Rabi-coupled bosons on the sodalite net at filling 1

Each site of the infinite sodalite net (the corners and edges of space-filling truncated octahedra) holds any number of bosons a and b, with n = n_a + n_b. A site has 4 neighbours.
H = −Σ_⟨ij⟩ K_ij + Σ u_i, with K_ij = a_i†a_j + b_i†b_j + h.c. and u = (3/2)n_a(n_a − 1) + (3/2)n_b(n_b − 1) + 9n_a n_b − 3(a†b + b†a).
Bound e, the lowest energy per site at mean density ⟨n⟩ = 1.

Bounds and percentage ranges are rounded outwards (lower ends down, upper ends up). Gaps and other percentages come from the printed numbers.

Anderson's bound writes H as a sum of overlapping cluster Hamiltonians h, each at least its lowest level. A chemical potential handles the density: replacing u by v = u + 2.1n shifts e by 2.1. Each h conserves N = Σ n, so small N can be diagonalized (levels at or near the minimum are rounded down, to certified floors). For the tail of large N, h is bounded by a sum of one-site floors, since ±K_ij ≤ n_i + n_j, and minimizing over the composition, with a†b + b†a ≤ n, gives u ≥ (3/2)n² − (9/2)n.
A bond has h = −K₁₂ + ¼(v₁ + v₂). On |b, b⟩, |a, b⟩, |a, a⟩, |b², 0⟩, |ab, 0⟩, |a², 0⟩ (symmetrized) it is [1.05, −¾√2, 0, −2, 0, 0; −¾√2, 1.05, −¾√2, 0, −2, 0; 0, −¾√2, 1.05, 0, 0, −2; −2, 0, 0, 1.8, −¾√2, 0; 0, −2, 0, −¾√2, 3.3, −¾√2; 0, 0, −2, 0, −¾√2, 1.8]. For N = 0…6 the lowest levels are 0, −1.225, −1.8731, −1.8729, −1.274, −0.16, 1.332. For whole n the floor is 0.375n² − 1.6n ≥ n − 4.425 on each end, so h ≥ N − 8.85, which is at least −1.85 from N = 7 on. So e ≥ −2.1 + 2 × (−1.8731) ≥ −5.847.

Trial states bound e from above. The best Gutzwiller product of one-site states that was found has probabilities P(0), P(1), … ≈ 0.236, 0.549, 0.194, 0.020, 0.001, <0.001, … with |⟨a⟩| = 0.66 and |⟨b⟩| = 0.66. From its unrounded amplitudes, on-site energy −1.6077 and hopping −3.466 give e ≤ −5.073. Products of clusters of 2 sites, holding 1/4 of the bonds, give −5.091. Those of 3 sites, holding 1/3 of the bonds, give −5.097.

In the table, a cluster's bonds first have equal weights within a class, each with its share of its ends. Then each u, n and bond gets its own weight. The chemical potential is optimized for every entry. Sectors up to the listed N are certified one by one, on symmetric states, which hold the lowest level by Perron–Frobenius. Gaps from the reweighted bounds to −5.097 are relative to T = 3.47, the size of the hopping energy in the cluster product.
clusters | sites | N ≤ | states in the largest sector | e ≥ (equal) | e ≥ (reweighted) | gap | seconds
bonds | 2 | 18 | 670 | −5.847 | −5.847 | 22% | 0.2
pairs of adjacent bonds | 3 | 11 | 2240 | −5.576 | −5.561 | 13% | 0.3
4-rings | 4 | 14 | 15534 | −5.453 | −5.453 | 10% | 1

At the optimum the 4-site cluster has N = 4, and P(n) ≈ 0.204, 0.602, 0.184, 0.010, <0.001, …, against 0.234, 0.553, 0.193, 0.019, 0.001, <0.001, … in the cluster product. Thus −5.453 ≤ e ≤ −5.097, and the Gutzwiller bound is too high by 0.69% to 11% of T.

With the hopping scaled by s, using reweighted pairs of adjacent bonds:
s | e ≥ | Gutzwiller e ≤
1/4 | −3.221 | −3.003
1/2 | −3.847 | −3.481
3/4 | −4.666 | −4.233
5/4 | −6.492 | −5.957
3/2 | −7.441 | −6.868
2 | −9.372 | −8.736
As e is concave in s, the true hopping energy at s = 1 is at least (−9.372 + 5.097)/1 = −4.275 and at most (−5.097 + 3.221)/0.75 < −2.501.